The terms of spin 1 of g¹⁰ with Coulomb repulsion on a sphere: a test of Hund's first rule by pair counting

Ten electrons occupy the 18 states of one l = 4 shell, without spin–orbit coupling. With n_λ the number of pairs of orbital angular momentum λ,
H = 100 n₀ + 17 n₁ + 20 n₂ − 7 n₃ − n₄ − 17 n₅ − 6 n₆ − 18 n₇ + 20 n₈,
scaled and rounded from Coulomb repulsion on a sphere's surface, less its monopole part. Bound E, the lowest of the 502 terms of spin 1, and compare it with the term that Hund's rules pick.

Bounds are rounded outwards (lower ones down, upper ones up), the certificate's collected terms down, and the distance to Hund's term up. Gaps and percentages come from the printed numbers.

Hund's term ⁹G occurs once and contains the determinant with m = 4, …, −4 up and m = 4 down. That has n₀ = 1/9, n₁ = 10/3, n₂ = 5/9, n₃ = 70/9, n₄ = 1, n₅ = 110/9, n₆ = 13/9, n₇ = 50/3 and n₈ = 17/9, so E(⁹G) ≈ −455.22. Likewise m = 4, 3, 2, 1, 0, −1 up and m = 4, 3, 2, 1 down is a ³Y state with n₀ = 1/9, n₁ = 4/3, n₂ ≈ 0.750, n₃ = 136/33, n₄ ≈ 1.97, n₅ = 349/39, n₆ = 389/99, n₇ ≈ 16.60 and n₈ ≈ 7.24, so, from the unrounded numbers, E ≤ −311.7.

Minimizing ⟨H⟩ over mean n_λ ≥ 0, under conditions that every state obeys, bounds E from below. Of the 45 pairs, spin 1 makes Y = n₁ + n₃ + n₅ + n₇ = S(S + 1)/2 + 3·10·8/8 = 31 triplets. So E ≥ −642.0, at n₆ = 14 and n₇ = 31. The squares of the charge and spin multipoles of rank k ≤ 8 can't be negative: G_k = 10 + 2 Σ R_k n_λ ≥ 0 and G′_k = 30 + 2 (Σ_(λ odd) − 3 Σ_(λ even)) R_k n_λ ≥ 0, with the 6j symbol R_k = 9(−1)^λ{4 4 λ; 4 4 k}. The eight holes form pairs too. In a channel of w = 2λ + 1 (singlet) or 3(2λ + 1) (triplet) states, reordering the operators counts h_λ = n_λ + w(1 − 2·10/18) ≥ 0 of them, so n₀ ≥ 1/9, n₁ ≥ 1, n₂ ≥ 5/9, n₃ ≥ 7/3, n₄ ≥ 1, n₅ ≥ 11/3, n₆ ≥ 13/9, n₇ ≥ 5 and n₈ ≥ 17/9. With v particles unpaired (the seniority), the quasi-spin Casimir gives n₀ = (10 − v)(10 − v)/36. The levels divide into 4 with v = 2, 46 with v = 4, 188 with v = 6 and 264 with v = 8, so n₀ ≤ 16/9.

Each step imposes the violated condition that raises the bound most. Only the closest runners-up are named, and bounds come from the unrounded minima.
1. G₂ = 10 + (1540 n₀ + 1309 n₁ + 883 n₂ + 334 n₃ − 230 n₄ − 665 n₅ − 791 n₆ − 392 n₇ + 784 n₈)/770 is −20.2 there. Imposing G₂ ≥ 0 gives E ≥ −455.8, at n₃ ≈ 10.57, n₄ = 14 and n₇ ≈ 20.43. In its place, n₈ ≥ 17/9 would give −592.9, n₁ ≥ 1 would give −607.0 and n₃ ≥ 7/3 would give −616.4.
2. G₄ = 10 + (2002 n₀ + 1001 n₁ − 299 n₂ − 949 n₃ − 467 n₄ + 581 n₅ + 721 n₆ − 784 n₇ + 196 n₈)/1001 is −22.6 there. Imposing G₄ ≥ 0 gives E ≥ −376.3, at n₃ ≈ 23.62, n₅ ≈ 5.93, n₆ = 14 and n₇ ≈ 1.45. In its place, G′₇ (which was −14) would give −434.7, n₅ ≥ 11/3 would give −437.0 and G′₃ (which was −25) would give −437.8.
3. Imposing n₀ ≥ 1/9 gives E ≥ −369.3, at n₀ = 1/9, n₃ ≈ 23.20, n₅ ≈ 5.78, n₆ = 125/9 and n₇ ≈ 2.02. In its place, n₈ ≥ 17/9 would give −371.1.
4. Imposing n₈ ≥ 17/9 gives E ≥ −364.0, at n₀ = 1/9, n₃ ≈ 19.19, n₅ ≈ 6.02, n₆ = 12, n₇ ≈ 5.79 and n₈ = 17/9. In its place, G₁ (which was −23) would give −366.2.
5. G′₄ = 30 − (6006 n₀ − 1001 n₁ − 897 n₂ + 949 n₃ − 1401 n₄ − 581 n₅ + 2163 n₆ + 784 n₇ + 588 n₈)/1001 is −16.9 there. Imposing G′₄ ≥ 0 gives E ≥ −361.6, at n₀ = 1/9, n₃ ≈ 17.53, n₄ ≈ 3.57, n₅ ≈ 8.92, n₆ ≈ 8.43, n₇ ≈ 4.55 and n₈ = 17/9. In its place, n₂ ≥ 5/9 would give −362.2.
6. G₁ = 10 − (20 n₀ + 19 n₁ + 17 n₂ + 14 n₃ + 10 n₄ + 5 n₅ − n₆ − 8 n₇ − 16 n₈)/10 is −15.3 there. Imposing G₁ ≥ 0 gives E ≥ −359.9, at n₀ = 1/9, n₁ ≈ 2.55, n₃ ≈ 9.96, n₄ ≈ 3.57, n₅ ≈ 4.68, n₆ ≈ 8.43, n₇ ≈ 13.81 and n₈ = 17/9. In its place, n₂ ≥ 5/9 would give −360.1.
7. Imposing n₂ ≥ 5/9 gives E ≥ −358.6, at n₀ = 1/9, n₁ ≈ 2.25, n₂ = 5/9, n₃ ≈ 9.88, n₄ ≈ 3.09, n₅ ≈ 5.05, n₆ ≈ 8.35, n₇ ≈ 13.81 and n₈ = 17/9.
Now all 26 hold. For a certificate, subtract the conditions with rounded multipliers, collect terms, and give all 45 pairs the lowest coefficient:
H ≥ H − 12.648 G₂ − 3.9578 G₄ − 63.533 h₀ − 1.7719 h₈ − 0.16985 G′₄ − 0.11111 G₁ − 2.2176 h₂ + 12.915 (Y − 31)
≥ −560.992 + 4.496 n₀ + 4.496 n₁ + 4.497 n₂ + 4.497 n₃ + 4.497 n₄ + 4.498 n₅ + 4.498 n₆ + 4.497 n₇ + 4.497 n₈
≥ −560.992 + 45·4.496 ≥ −358.7. The unrounded certificate, which isn't printed, proves the stronger −358.6.

The best S = 1 vector in 728 determinants, with n_λ ≈ 0.19, 2.82, 1.34, 6.34, 3.50, 8.51, 5.92, 13.33, 3.06, gives E ≤ −312.8. Its excess of 45.9 over −358.7 comes from the certificate's terms (multiplier times value in the unrounded state), led by 3.9578·4.52 for G₄ (39%), 12.648·1.32 for G₂ (36%), 63.533·0.0833 for h₀ (12%), 1.7719·1.17 for h₈ (5%) and 0.16985·11.6 for G′₄ (4%). The linear program (4 ms) leaves a gap of 32% of 142.5, that vector's distance to ⁹G. For O cubic in the fermion operators, O†O + OO† ≥ 0 has no three-body part. These T1 and T2 conditions (0.1 s) raise the bound to −334.5 (gap 15%).
So 120.7 ≤ E − E(⁹G) ≤ 142.5, with the lower bound from the run with T1 and T2, whose own certificate isn't printed. The terms of spin 1 obey Hund's first rule, as is proved from step 2 on.

Lower and upper bounds on the lowest term of each spin, measured from ⁹G:
S | how many | linear program | + T1, T2 | at most
4 | 1 | −16.8 | −12.3 | 0.0
3 | 27 | 32.9 | 44.7 | 58.7
2 | 198 | 70.7 | 90.1 | 108.8
1 | 502 | 96.6 | 120.7 | 142.5
0 | 342 | 109.5 | 141.4 | 158.4
⁹G is the only term with S = 4, so that row is exactly 0.
The ground state has S = 4, and a change of spin costs at least 44.7.